Ground-state bootstrap of a loop of three Josephson junctions

Superconducting islands 1 and 2 and the ground, 0, are joined by the junctions 1–0 (area 0.5), 1–2 (two pairs at a time, flux phase π/2) and 2–0 (area 0.5). A junction of the default area, 1, has capacitance C and Josephson energy 3, in units of e²/2C. A further capacitance 0.5C joins 1–2. H = 4nᵀc⁻¹n + V, where c is the capacitance matrix in units of C, nⱼ = −i ∂/∂φⱼ counts Cooper pairs, with no cut-off, and
  V = −1.5 cos φ₁ − 1.5 cos φ₂ + 3 sin(2φ₁ − 2φ₂).
Bound the ground energy E₀ on both sides.

Bounds are rounded outwards (lower ones down, upper ones up). Gaps and growth factors come from the printed numbers.

Here c = [2, −1.5; −1.5, 2], so the charging energy is (32n₁² + 48n₁n₂ + 32n₂²)/7. The ground state is invariant under (φ₁, φ₂) → (−φ₂, −φ₁). For an angle θ, write i[H, θ] = 2κm with [θ, m] = i, and V′ = i[m, V]. The stationarity of m sin tθ is the recursion 2κt⟨m cos tθ m⟩ = ⟨V′ sin tθ⟩ − ½κt³⟨cos tθ⟩. For instance, at t = 1:
  θ = 2φ₁ − 2φ₂: κ = 64/7, m = 0.25n₁ − 0.25n₂, V′ = 0.375 sin φ₁ − 0.375 sin φ₂ + 3 cos(2φ₁ − 2φ₂)
    ⟨m cos θ m⟩ = (21⟨cos(2φ₁ − φ₂)⟩ + 21⟨cos(φ₁ − 2φ₂)⟩ − 512⟨cos(2φ₁ − 2φ₂)⟩ − 21⟨cos(3φ₁ − 2φ₂)⟩ − 21⟨cos(2φ₁ − 3φ₂)⟩ + 168⟨sin(4φ₁ − 4φ₂)⟩)/2048
  θ = φ₁: κ = 32/7, m = n₁ + 0.75n₂, V′ = 1.5 sin φ₁ + 1.125 sin φ₂ + 1.5 cos(2φ₁ − 2φ₂)
    ⟨m cos θ m⟩ = (84 − 256⟨cos φ₁⟩ − 84⟨cos 2φ₁⟩ − 63⟨cos(φ₁ + φ₂)⟩ + 63⟨cos(φ₁ − φ₂)⟩ − 84⟨sin(φ₁ − 2φ₂)⟩ + 84⟨sin(3φ₁ − 2φ₂)⟩)/1024

For a real periodic F, H is the local energy ε = (H exp F)/exp F plus a positive form in the operators ∂ⱼ − ∂ⱼF. Take
  F = 0.23 cos φ₁ + 0.23 cos φ₂ − 0.26 sin(2φ₁ − 2φ₂)
  ∂₁F = −0.23 sin φ₁ − 0.52 cos(2φ₁ − 2φ₂)
  ∂₂F = −0.23 sin φ₂ + 0.52 cos(2φ₁ − 2φ₂)
  ε = (−4820 − 3925 cos φ₁ − 3925 cos φ₂ + 1058 cos 2φ₁ + 1587 cos(φ₁ + φ₂) − 1587 cos(φ₁ − φ₂) + 1058 cos 2φ₂ + 1196 sin(2φ₁ − φ₂) + 1196 sin(φ₁ − 2φ₂) + 5450 sin(2φ₁ − 2φ₂) − 1196 sin(3φ₁ − 2φ₂) − 1196 sin(2φ₁ − 3φ₂) − 2704 cos(4φ₁ − 4φ₂))/8750
A sum of squares proves ε ≥ −1.83, so E₀ ≥ −1.83.

At level L, an operator O combines products of up to L of V's exponentials, and of up to L − 1 with one nⱼ. Every state has ⟨O†O⟩ ≥ 0, and the ground state is stationary and has ⟨O†[H, O]⟩ ≥ 0 too. The least and greatest ⟨H⟩ that they allow bound E₀, by exactly checked semidefinite duals. The gap is from the lower bound to the best trial energy, relative to the energy gained from V, −E₀ ≈ 0.995.

L | operators | lower, from ⟨O†O⟩ alone | lower | upper | gap | seconds
1 | 9 | −1.936 | −1.454 | none | 0.46 | 0.09
2 | 39 | −1.045 | −0.9996 | 1.269 | 0.0044 | 0.9
3 | 103 | −0.9966 | −0.99523497 | 0.393 | 3.8×10⁻⁷ | 18

Trial states give E₀ ≤ −0.471 (a product state) and E₀ ≤ −0.99523459 (all |nⱼ| ≤ 15). The bootstrap's upper bound can't pass about −0.61, the ground energy with n shifted by (0, 0.5), whose commutators are the same. With constraints left out at level 2:

restriction | lower | distance from the best trial energy grows by
only multiples of one term's angle | −1.088 | ×21
⟨O†[H, O]⟩ ≥ 0 only at level 1, stationarity kept | −1.030 | ×8.0
no product of two exponentials | −1.145 | ×34
no new operator uses 2φ₁ − 2φ₂ | −1.114 | ×27
no new operator uses φ₁ or φ₂ | −1.286 | ×67

The constraints bound other means too. The last two columns are uncertified.

mean of | certified at level 2, with ⟨H⟩ ≤ the trial energy | an optimum of ⟨O†O⟩ ≥ 0 at level 1 | product state
cos φ₁ | [0.341, 0.387] | 0.56 | 0.30
sin(2φ₁ − 2φ₂) | [−0.347, −0.308] | −0.46 | −0.00049
n₁² | [0.267, 0.337] | 0.30 | 0.048
n₁n₂ | [−0.277, −0.213] | −0.23 | 0 within 10⁻⁴
cos(2φ₁ − 2φ₂) | [0.010, 0.023] | 0 within 10⁻⁴ | 0.0013

Second-order perturbation theory gives −0.9844, which is provably too high.